Free energy of the four-state Potts antiferromagnet on the square lattice

The infinite square lattice has a site at each integer (x,y). Bonds join sites that differ by (1,0) or (0,1). Each site has one of the colours a, b, c, d, and δᵢⱼ is 1 for equal colours and 0 otherwise. The Boltzmann weight has a factor (1/6)^δᵢⱼ for each bond. Bound κ = lim Z^(1/N), where Z sums these weights on a rectangle of N sites with free boundaries. The free energy per site is −kT ln κ.

Bounds are rounded outwards (lower ones down, upper ones up), and the gaps between them come from the printed numbers.

Let λₙ and μₙ be the growth factors of Z per row on an open strip and on a cylinder, with rows of n sites. Building Z column by column instead uses a matrix S that is symmetric, because the weights are mirror symmetric. Rayleigh's principle for S, with half of a strip as trial vector, gives κ^(n−m) ≥ λₙ/λₘ for odd m < n, and tr Sⁿ gives κⁿ ≤ μₙ for even n (Calkin–Wilf).

Each growth factor is the top eigenvalue of a transfer matrix T. Rows equivalent under spatial symmetry or any permutation of the states form one class. Entry (i, j) sums the weights of all rows of class j that can follow one of class i.

Strip of 1, on a alone: λ₁ = 19/6.
Strip of 2, on aa, ab: 216T = [109 1512; 84 1662], so λ₂ = (1771 + √2919841)/432 ≈ 8.0550.
Cylinder of 2, joined both ways round, on aa, ab: 1296T = [109 9072; 84 9972], so μ₂ = (10081 + 7√2047489)/2592 ≈ 7.7536.
Strip of 3, on aaa, aab, aba, abc: 7776T = [649 17064 51192 69984; 474 16314 40392 91584; 474 13464 57492 91584; 324 15264 45792 97884] maps (28, 30, 33, 32) to (4458916, 4766316, 5245116, 5110416), so 4766316/30 ≤ 7776λ₃ ≤ 5110416/32. Numerically, λ₃ ≈ 20.498.
Cylinder of 3, on aaa, aab, abc: 46656T = [649 153576 419904; 474 138276 549504; 324 137376 587304] maps (15, 18, 19) to (10752279, 12936654, 13636404), so 10752279/15 ≤ 46656μ₃ ≤ 12936654/18. Numerically, μ₃ ≈ 15.387.

Each eigenvalue lies between a Rayleigh quotient and the largest ratio (Tv)ᵢ/vᵢ of a positive vector (Collatz–Wielandt), and what follows uses those enclosures unrounded, or the exact values. The table takes the best m, and gives the least gap so far in ln κ over the estimated entropy, Δ ≈ 1.1 per site. The time at n = 5 includes finding μ₅.
n | m | κ ≥ | κ ≤ | gap/Δ | time
2 | 1 | 2.5436 | 2.7846 | 8.2% | <0.01 s
3 | 1 | 2.5441 | – | 8.2% | <0.01 s
4 | 3 | 2.5447 | 2.5595 | 0.53% | <0.01 s
5 | 3 | 2.5447 | – | 0.53% | 0.03 s
6 | 5 | 2.5447 | 2.5463 | 0.057% | 0.1 s
7 | 5 | 2.5447 | – | 0.057% | 0.1 s
8 | 7 | 2.54478 | 2.54497 | 0.0068% | 2 s
9 | 7 | 2.54478 | – | 0.0068% | 2 s

Parity matters here: μ₃^(1/3) = 2.487 is below κ.

Altogether 2.54478 ≤ κ ≤ 2.54497, so 0.934044 ≤ ln κ ≤ 0.934119. With all weights raised to the powers 1 ∓ 0.02, μ₈ gives κ ≤ 2.55336 and κ ≤ 2.53692. As ln κ is convex in that power, chords to κ ≥ 2.54478 bound its slope, the mean log weight per site: −0.169 ≤ ⟨ln w⟩ ≤ −0.154. So the entropy has 1.088 ≤ ln κ − ⟨ln w⟩ ≤ 1.104.